Where Temple's bound loses for ¹A₁, ³A₁ and ³B₂ in BH₂⁵⁺ (isosceles triangle with apex angle 90°, R = 0.6 bohr)

Two electrons move in the continuum around fixed nuclei: H(1) and H(2) are each a distance R from B, at an angle of 90°, where R = 0.6. In atomic units Ĥ = h₁ + h₂ + 1/r₁₂, with h = −∇²/2 − 1/r_H(1) − 5/r_B − 1/r_H(2). Energies omit the nuclear repulsion, 2·5/0.6 + 1/0.849 ≈ 17.845. The point group is C2v, with H(1) at (0, 0.42, −0.30), B at (0, 0, 0.12) and H(2) at (0, −0.42, −0.30). In each of the sectors ¹A₁ (totally symmetric), ³A₁ and ³B₂ (transforming like y), the levels are E₀ ≤ E₁ ≤ …, with each multiplet counted once. How is a trial function's residual spread over kinetic energy, and what does weighting it gain?

Bounds are rounded outwards (lower ones and ρ down, upper ones up), and gaps and percentages come from the printed numbers. Gaps, w and w·m are rounded up, and shares of ‖r‖² down.

Certified lower bounds on the levels of h include −15.854 (1a₁), −6.136 (2a₁), −5.890 (1b₂), −4.838 (3a₁), −2.817 (2b₂), −2.794 (4a₁) and −2.619 (3b₂). Their sums bound the levels of Ĥ, as the repulsion is positive. Bazley's projection, 1/r₁₂ ≥ (Q r₁₂ Q)⁻¹ with Q spanned by the pairs of 43 orbitals, restores part of it:

sector | some low configurations without repulsion | Bazley's E₀ ≥ | Bazley's E₁ ≥
¹A₁ | (1a₁)² −31.708, 1a₁ 2a₁ −21.990, 1a₁ 3a₁ −20.692 | −28.907 | −20.494
³A₁ | 1a₁ 2a₁ −21.990, 1a₁ 3a₁ −20.692, 1a₁ 4a₁ −18.648 | −20.737 | −19.637
³B₂ | 1a₁ 1b₂ −21.744, 1a₁ 2b₂ −18.671, 1a₁ 3b₂ −18.473 | −20.465 | −17.935

For a normalized ψ of K symmetrized correlated Gaussians, λ = ⟨Ĥ⟩ is an upper bound and r = (Ĥ − λ)ψ is the residual. If λ < ρ ≤ E₁, then (Ĥ − E₀)(Ĥ − ρ) ≥ 0, which gives Temple's E₀ ≥ λ − ‖r‖²/(ρ − λ). Even with half its kinetic energy, h is certified to stay above −29. So with T the electrons' kinetic energy and any s > 0, Ĥ + c ≥ (T + s)/2 for c = 58 + s/2. Dividing the product by Ĥ + c discounts the residual's short wavelengths, and gives the weighted bound E₀ ≥ λ − μ(ρ + c)/(ρ − λ) for a certified μ ≥ 2⟨r|(T + s)⁻¹|r⟩. Both norms are rounded up far enough to cover the rounding of λ.

Both norms come from m(t) = ⟨r|exp(−tT)|r⟩, in which kinetic energies above about 1/t are damped: ‖r‖² = m(0), and μ must be at least 2∫exp(−st)m(t)dt over t > 0. That integrand is convex, so trapezoids overestimate it, and any μ ≥ Σ w·m will do. The weight w is exp(−st) times the lengths of the intervals beside t, with 2/s for the unbounded one. Each sector's first table has m for several bases, and that sum for the largest, all rounded up. Its second compares some smaller bases' gaps with their error, estimated by the height δ of their λ above the best one.

¹A₁ has ρ = −20.494, s = 20 and c = 68:

t | m, K = 8 | m, K = 32 | m, K = 128 | w | w·m
0 | 101 | 17.0 | 2.99 | 2.00×10⁻⁷ | 5.98×10⁻⁷
2×10⁻⁷ | not computed | not computed | 0.171 | 1.00×10⁻⁶ | 1.71×10⁻⁷
1×10⁻⁶ | not computed | not computed | 0.0444 | 4.80×10⁻⁶ | 2.14×10⁻⁷
5×10⁻⁶ | not computed | 1.90 | 0.0134 | 1.90×10⁻⁵ | 2.55×10⁻⁷
2×10⁻⁵ | 47.4 | 0.790 | 0.00428 | 9.50×10⁻⁵ | 4.07×10⁻⁷
0.0001 | 18.9 | 0.253 | 0.00122 | 0.000480 | 5.86×10⁻⁷
0.0005 | 6.02 | 0.0613 | 0.000349 | 0.00189 | 6.60×10⁻⁷
0.002 | 1.93 | 0.0158 | 0.000114 | 0.00913 | 1.05×10⁻⁶
0.01 | 0.320 | 0.00344 | 2.13×10⁻⁵ | 0.0393 | 8.38×10⁻⁷
0.05 | 0.0464 | 0.000453 | 2.36×10⁻⁶ | 0.0516 | 1.22×10⁻⁷

The sum is at most 4.91×10⁻⁶. With μ = 4.91×10⁻⁶ and λ = −28.7180732 the gap is 4.91×10⁻⁶·47.506/8.2240732 ≤ 0.0000284, against Temple's 2.99/8.2240732 ≤ 0.364. So E₀ ∈ [−28.7181016, −28.7180732].

K | λ | δ | ‖r‖² | μ | Temple gap/δ | weighted gap/δ
2 | −28.195 | 0.523 | 299 | 1.10 | 74 | 13
4 | −28.585 | 0.133 | 186 | 0.277 | 173 | 12
8 | −28.692 | 0.0261 | 101 | 0.0596 | 472 | 13
16 | −28.7148 | 0.00327 | 44.4 | 0.00774 | 1652 | 14
32 | −28.71779 | 0.000283 | 17.0 | 0.000737 | 7304 | 15

³A₁ has ρ = −19.637, s = 20 and c = 68:

t | m, K = 16 | m, K = 64 | m, K = 256 | w | w·m
0 | 52.2 | 8.24 | 2.51 | 2.00×10⁻⁷ | 5.02×10⁻⁷
2×10⁻⁷ | not computed | not computed | 0.263 | 1.00×10⁻⁶ | 2.63×10⁻⁷
1×10⁻⁶ | not computed | not computed | 0.0526 | 4.80×10⁻⁶ | 2.53×10⁻⁷
5×10⁻⁶ | not computed | 0.951 | 0.0154 | 1.90×10⁻⁵ | 2.93×10⁻⁷
2×10⁻⁵ | not computed | 0.390 | 0.00528 | 9.50×10⁻⁵ | 5.02×10⁻⁷
0.0001 | 8.30 | 0.132 | 0.00185 | 0.000480 | 8.88×10⁻⁷
0.0005 | 2.70 | 0.0409 | 0.000689 | 0.00189 | 1.31×10⁻⁶
0.002 | 0.951 | 0.0142 | 0.000268 | 0.00913 | 2.45×10⁻⁶
0.01 | 0.265 | 0.00337 | 6.64×10⁻⁵ | 0.0393 | 2.61×10⁻⁶
0.05 | 0.0421 | 0.000396 | 7.97×10⁻⁶ | 0.0516 | 4.12×10⁻⁷

The sum is at most 9.49×10⁻⁶. With μ = 9.49×10⁻⁶ and λ = −20.720275 the gap is 9.49×10⁻⁶·48.363/1.083275 ≤ 0.000424, against Temple's 2.51/1.083275 ≤ 2.32. So E₀ ∈ [−20.720699, −20.720275].

K | λ | δ | ‖r‖² | μ | Temple gap/δ | weighted gap/δ
2 | −19.948 | 0.772 | 202 | 0.908 | 841 | 183
4 | −20.378 | 0.342 | 139 | 0.334 | 548 | 64
8 | −20.633 | 0.0873 | 89.5 | 0.133 | 1029 | 74
16 | −20.701 | 0.0193 | 52.2 | 0.0357 | 2542 | 84

³B₂ has ρ = −17.935, s = 20 and c = 68:

t | m, K = 16 | m, K = 64 | m, K = 256 | w | w·m
0 | 32.2 | 7.67 | 2.05 | 2.00×10⁻⁷ | 4.10×10⁻⁷
2×10⁻⁷ | not computed | not computed | 0.156 | 1.00×10⁻⁶ | 1.56×10⁻⁷
1×10⁻⁶ | not computed | 1.88 | 0.0237 | 4.80×10⁻⁶ | 1.14×10⁻⁷
5×10⁻⁶ | not computed | 0.495 | 0.00589 | 1.90×10⁻⁵ | 1.12×10⁻⁷
2×10⁻⁵ | 8.01 | 0.190 | 0.00276 | 9.50×10⁻⁵ | 2.63×10⁻⁷
0.0001 | 2.60 | 0.0650 | 0.00124 | 0.000480 | 5.96×10⁻⁷
0.0005 | 0.982 | 0.0208 | 0.000488 | 0.00189 | 9.23×10⁻⁷
0.002 | 0.394 | 0.00620 | 0.000200 | 0.00913 | 1.83×10⁻⁶
0.01 | 0.122 | 0.00130 | 4.98×10⁻⁵ | 0.0393 | 1.96×10⁻⁶
0.05 | 0.0225 | 0.000183 | 6.39×10⁻⁶ | 0.0516 | 3.30×10⁻⁷

The sum is at most 6.70×10⁻⁶. With μ = 6.70×10⁻⁶ and λ = −20.449451 the gap is 6.70×10⁻⁶·50.065/2.514451 ≤ 0.000134, against Temple's 2.05/2.514451 ≤ 0.816. So E₀ ∈ [−20.449585, −20.449451].

K | λ | δ | ‖r‖² | μ | Temple gap/δ | weighted gap/δ
1 | −18.472 | 1.98 | 173 | 2.75 | 163 | 129
2 | −19.895 | 0.554 | 174 | 0.826 | 160 | 38
4 | −20.291 | 0.158 | 123 | 0.256 | 330 | 34
8 | −20.408 | 0.0415 | 77.8 | 0.0771 | 758 | 38

At most 2.72 m(t) of ‖r‖² can lie at kinetic energies T < 1/t, so the rest lies higher. That share is shown for the largest basis, using a lower bound on its ‖r‖². The table also gives the factors by which the error and the two norms fall as K grows, and the enclosure's width relative to the ionization energy (the ion's ground energy, from a separate trial function, less this level's upper bound: −15.852 + 28.718 = 12.866 for ¹A₁, −15.852 + 20.720 = 4.868 for ³A₁, −15.852 + 20.449 = 4.597 for ³B₂).

sector | share of ‖r‖² | K | δ falls by | μ by | ‖r‖² by | width | seconds for the largest basis
¹A₁ | 1 − 2.72·0.171/2.98 ≥ 84% at T > 5000000 | 8 → 32 | 92 | 81 | 5.9 | 0.00022% | 24
³A₁ | 1 − 2.72·0.263/2.49 ≥ 71% at T > 5000000 | 4 → 16 | 18 | 9.4 | 2.7 | 0.0087% | 89
³B₂ | 1 − 2.72·0.156/2.04 ≥ 79% at T > 5000000 | 2 → 8 | 13 | 11 | 2.2 | 0.0029% | 89